Zero-point energy of HCuCl⁻ with the exact kinetic energy

In HCuCl⁻, let ρ₁ and ρ₂ be the vectors from the central Cu to H and Cl, in units of 1.523 and 2.202 Å, and θ the angle between them. Put uᵢ = 1/|ρᵢ|, zᵢ = 1 − uᵢ and d = cos θ + 1. With the commonest isotopes and the centre of mass removed, in cm⁻¹,

H = −7.211∇₁² − 0.09942∇₂² − (0.3398∇₁ + 0.235∇₂)² + V₁ + V₂ + (7.211u₁² + 0.09942u₂²)(1720d + 580d²) + W,
V₁ = 103000z₁² − 23000z₁³ + 10000z₁⁶,
V₂ = 150000z₂² − 263000z₂³ + 30000000z₂⁶,
W = 16000z₁z₂.

The potential was fitted to B3LYP/def2-TZVPPD gradients near equilibrium, except for the sixth powers, which were added to keep each Vᵢ above most of its quadratic term. The rounded numbers define H. Bound the lowest of its levels E₀ ≤ E₁ ≤ … with zero angular momentum. All claims are about this model, not about experiment.

Bounds, including any figure marked "at least", are rounded outwards (lower ones down, upper ones up), and the coefficients of inequalities in the safe direction. Gaps and percentages come from the printed bounds.

Three steps lead to a solvable operator below H. The term with the sum of gradients is the central Cu atom's kinetic energy, which is nonnegative and is dropped. By Sturm's theorem V₁ ≥ 88000z₁² and V₂ ≥ 124000z₂². And completing squares, 16000z₁z₂ ≥ −2520z₁² − 25400z₂².

At zero angular momentum ψ depends only on the lengths ρᵢ and on c = cos θ, and on ρ₁ρ₂ψ each −∇ᵢ² acts as −∂²/∂ρᵢ² + uᵢ²L², with L² = −∂_c(1 − c²)∂_c. What is left therefore separates, since both bonds see the same angular operator L² + 1720d + 580d². Its lowest levels λ are at least 58.48 and 176.73, as found in Legendre polynomials with the potential among high degrees replaced by its minimum.

Each bond is then a Kratzer problem k(−∂²/∂ρ² + λu²) + Dz², with levels D(1 − g/n²) for g = D/k and n = v + ½ + √(g + λ + ¼), v = 0, 1, …. For Cu–H, k = 7.211 and D = 88000 − 2520 = 85480, so g ≈ 11854.1 and the lowest has n − √g ≈ 0.769376 and an energy of at least 1195.4. For Cu–Cl, k = 0.09942 and D = 124000 − 25400 = 98600, so g ≈ 991752 and the lowest has n − √g ≈ 0.529486 and an energy of at least 104.76. Adding the two bonds' energies at the same λ, for quanta (v₁, v₂, angular), gives E₀ ≥ 1300.16 from (0, 0, 0), E₁ ≥ 1497.57 from (0, 1, 0), E₂ ≥ 1694.38 from (0, 2, 0) and E₃ ≥ 1890.6 from (0, 3, 0) (100 ms).

That bound on E₀ is 143.6 under the best upper bound below, or 9.9% of E₀. In the best trial state below (uncertified), the central atom's kinetic energy accounts for 41.8 of it, the lowered stretching curves for 74.7 and the cross terms for 23.0; the other 4.1 is gained by relaxing the state.

Temple's inequality needs a bound on E₁ above E₀ ≈ 1443.7, and 1497.57 leaves a margin of only 54. Call the separable operator H₀. The levels of H₀ + t(H − H₀) rise with t, so a lower bound at one t holds at all larger t, and for H. If at some t a level's Ritz value is under the known bound on the next, Lehmann's method bounds that level and all lower ones from below. Starting from the separable state (0, 2, 0), with 520 functions (25 s):

t | known | Ritz value of the level beneath, at this t | new bounds
0.74 | E₂ ≥ 1694.38 | 1681.2 | E₁ ≥ 1681.1

Now take ρ₁^119.7 exp(−119ρ₁) ρ₂^986.4 exp(−985ρ₂) (1 − cos θ)^58 times a polynomial in ρ₁, ρ₂ and cos θ. All integrals are rational multiples of its norm (3.3 s). The Ritz energy ε is an upper bound, and with E₁ ≥ 1681.1 and the variance σ², Temple's lower bound is ε − σ²/(1681.1 − ε), provided that the denominator is positive.

degree | functions | ε | σ² | Temple's bound | gap/E₀
0 | 1 | 1446 | 3049 | 1432 | 0.97%
2 | 10 | 1443.9 | 260.2 | 1442.7 | 0.083%
4 | 35 | 1443.726 | 3.334 | 1443.711 | 0.0010%
6 | 84 | 1443.72500 | 0.01888 | 1443.72491 | 6.2×10⁻⁶%
8 | 165 | 1443.72499 | 0.0001886 | 1443.72498 | 6.9×10⁻⁷%

So 1443.72498 ≤ E₀ ≤ 1443.72499 for HCuCl⁻. The harmonic frequencies of this H are 1736.1, 438.3, 438.3 and 303.3, and half their sum, 1458, is too high by at least 14. The best state has ⟨z₁⟩ = 0.0138, ⟨z₂⟩ = 0.00167 and ⟨d⟩ = 0.017, uncertified.

Gaps and ratios use the printed bounds unless stated. Intermediate decimals and uncertified values are each rounded from full precision, but the half sum and the gain from relaxing use the printed ones. The final lower bound is the row of degree 8.